Two electrons in a lattice of four wells, in one dimension

Two electrons (ħ = m = 1) move in the continuum between hard walls at x = ±4, in the potential v(x) = 0.5 cos(πx). They have the softened Coulomb repulsion w(r) = 1/√(r² + 0.25). E is the lowest singlet, and E′ the lowest triplet.

Bounds, including those on w, one-electron levels and Onsager's cost, are rounded outwards (lower ones down, upper ones up). Gaps come from the printed numbers.

The lowest one-electron levels are:
orbital | free wavenumber | energy to first order in v | certified at least
1 | (1/8)π | 0.077 + 0 | 0.050
2 | (1/4)π | 0.308 + 0 | 0.274
3 | (3/8)π | 0.694 + 0 | 0.638
Dropping w gives E ≥ 2 × 0.050 = 0.100, and w ≥ w(8) ≥ 0.124 raises that to 0.224.

Onsager: w is positive definite, so the two electrons with countercharges 0.6 and 0.6 at −1.75 and 1.75 have energy ≥ 0, self-terms included. In place of their repulsion, v gains 0.6w(|x + 1.75|) + 0.6w(|x − 1.75|), at a cost of ½(2 + 0.6² + 0.6²)w(0) + 0.36w(3.5) ≤ 2.822. The new levels give E ≥ 2 × 0.918 − 2.822 = −0.986, worse than dropping w.

A preliminary trial state gives E ≤ 0.65. Bazley's inequality w ≥ P[P(w + c)⁻¹P]⁻¹P − c holds for any projection P and shift c > 0. If P keeps the orbital products with energy under the cutoff 0.65 + c, all others stay at or above 0.65, and a finite matrix gives the bound. For the orbitals (1,1) alone, ⟨w⟩ ≈ 0.842 would become 1/0.8579 − 0.5 ≈ 0.666 at c = 0.5. The cutoff 1.15 keeps six singlets and gives 0.644. The final trial state's main configurations in the first eight orbitals have these uncertified weights.
orbitals | energy | in that matrix's lowest state | in the final trial state
(1,1) | 2 × 0.050 = 0.100 | 0.6469 | 0.6352
(2,2) | 2 × 0.274 = 0.548 | 0.2416 | 0.2483
(1,3) | 0.050 + 0.638 = 0.688 | 0.1115 | 0.1154
(3,3) | 2 × 0.638 = 1.276 | left out | 0.0006
all others | – | under 0.0005 | 0.0005

Rayleigh–Ritz gives upper bounds, and gaps are relative to w's effect, 0.546.
c | cutoff | states | lower | upper | gap | time
0.5 | 1.15 | 6 | 0.6445 | 0.6478 | 0.60% | 30 ms
3 | 3.65 | 17 | 0.64585 | 0.64633 | 0.088% | 30 ms
10 | 10.65 | 53 | 0.645975 | 0.645996 | 0.0038% | 40 ms
So 0.645975 ≤ E ≤ 0.645996. The trial state has ⟨w⟩ ≈ 0.364 and largest natural occupations 1.486, 0.497, 0.016, under 0.001.

The same method encloses the other state.
state | bound without w | main orbitals and weight | lower | upper | minus E
lowest triplet | 0.324 | (1,2), 95% | 0.670594 | 0.670609 | [0.024598, 0.024634]

Other repulsions give:
w | E | E′ − E
0.1/√(r² + 0.25) | [0.18097, 0.18098] | [0.18213, 0.18215]
0.25/√(r² + 0.25) | [0.28791, 0.28792] | [0.13045, 0.13047]
0.5/√(r² + 0.25) | [0.43321, 0.43322] | [0.07334, 0.07336]
1.5/√(r² + 0.25) | [0.81231, 0.81233] | [0.00936, 0.00939]